Inner projections for two particles on a 3-sphere, with inverse-quartic repulsion

Two spin-½ fermions on the surface of a 3-sphere in ℝ⁴ have H = −½(∇₁² + ∇₂²) + V, with V = 5/r⁴ along the chord r, for unit radius. E is the lowest level of symmetry ¹D°, whose states are functions of r times (x₁y₂ − x₂y₁)(z₁ − z₂) + (x₁z₂ − x₂z₁)(y₁ − y₂).

Bounds are rounded outwards (lower ones down, upper ones up). Gaps come from the printed numbers.

Write the state as f(r) times the free state with orbital momenta 1 and 2. On f, H = 11/2 + K + V, and means ⟨…⟩ have the weight r⁶(4 − r²)^(3/2) on [0, 2]. Here Krᵏ = ¼k(k + 10) rᵏ − k(k + 5) rᵏ⁻², so Kr = −6/r + (11/4)r and Kr² = −14 + 6r². Its levels are 0, 6, 14, … ⟨Krᵏ⟩ = 0 and ⟨r⟩ = μ = (16384/3465)/π ≈ 1.505105 give ⟨r⁻¹⟩ = (11/24)μ, ⟨r²⟩ = 7/3, ⟨r³⟩ = (32/13)μ, ⟨r⁴⟩ = 6, ⟨r⁵⟩ = (256/39)μ, ⟨r⁶⟩ = 33/2, ⟨r⁷⟩ = (4096/221)μ and ⟨r⁸⟩ = 143/3.

Schwarz's inequality gives V ≥ |g⟩⟨g|/⟨g²/V⟩ for any g. Choosing g = (K − ε)f makes this weaker repulsion solvable: it lifts as many of K's levels above ε as the quadratic form G = ⟨fg⟩ + ⟨g²/V⟩ has negative directions. Try f = 1, with Kf = 0 and 1/V = r⁴/5:
⟨r⁴f²⟩ = ⟨r⁴⟩ = 6.
So G = (6/5)ε² − ε, negative from 0 to 0.833. Hence E − 11/2 ≥ 0.833.

At ε = 1.234, one level must be lifted:
f = 1 − 3.2r + 0.52r²
g = 19.2/r − 8.514 − 4.8512r + 2.47832r²
⟨fg⟩ ≈ ⟨19.2/r − 69.954 + 32.3776r + 13.57488r² − 10.453248r³ + 1.2887264r⁴⟩ ≈ −7.29827
⟨g²/V⟩ ≈ ⟨73.728r² − 65.38752r³ − 22.759577r⁴ + 35.554744r⁵ − 3.7333383r⁶ − 4.8091304r⁷ + 1.228414r⁸⟩ ≈ 7.29206.
G ≈ −0.00621 < 0, so E − 11/2 ≥ 1.234. Bazley's projection on 1, 2, 4, 8 and 16 of K's eigenfunctions gives 0.833, 1.136, 1.2307, 1.236437 and 1.23646001.

Building f from the first n of 1, r, r², …, with Rayleigh–Ritz in the same, encloses E − 11/2. Gaps are relative to V's shift of this level, about 1.24.
n | lower | upper | gap | time
2 | 1.204 | 1.246 | 3.4% | 10 ms
3 | 1.2348 | 1.2374 | 0.21% | 10 ms
4 | 1.2361 | 1.2373 | 0.097% | 10 ms
6 | 1.23636 | 1.23649 | 0.010% | 20 ms
8 | 1.236458 | 1.236470 | 0.00097% | 30 ms
12 | 1.23646080 | 1.23646104 | 1.9×10⁻⁵% | 70 ms
16 | 1.2364608666 | 1.2364608747 | 6.5×10⁻⁷% | 0.12 s
So 6.7364608666 ≤ E ≤ 6.7364608747.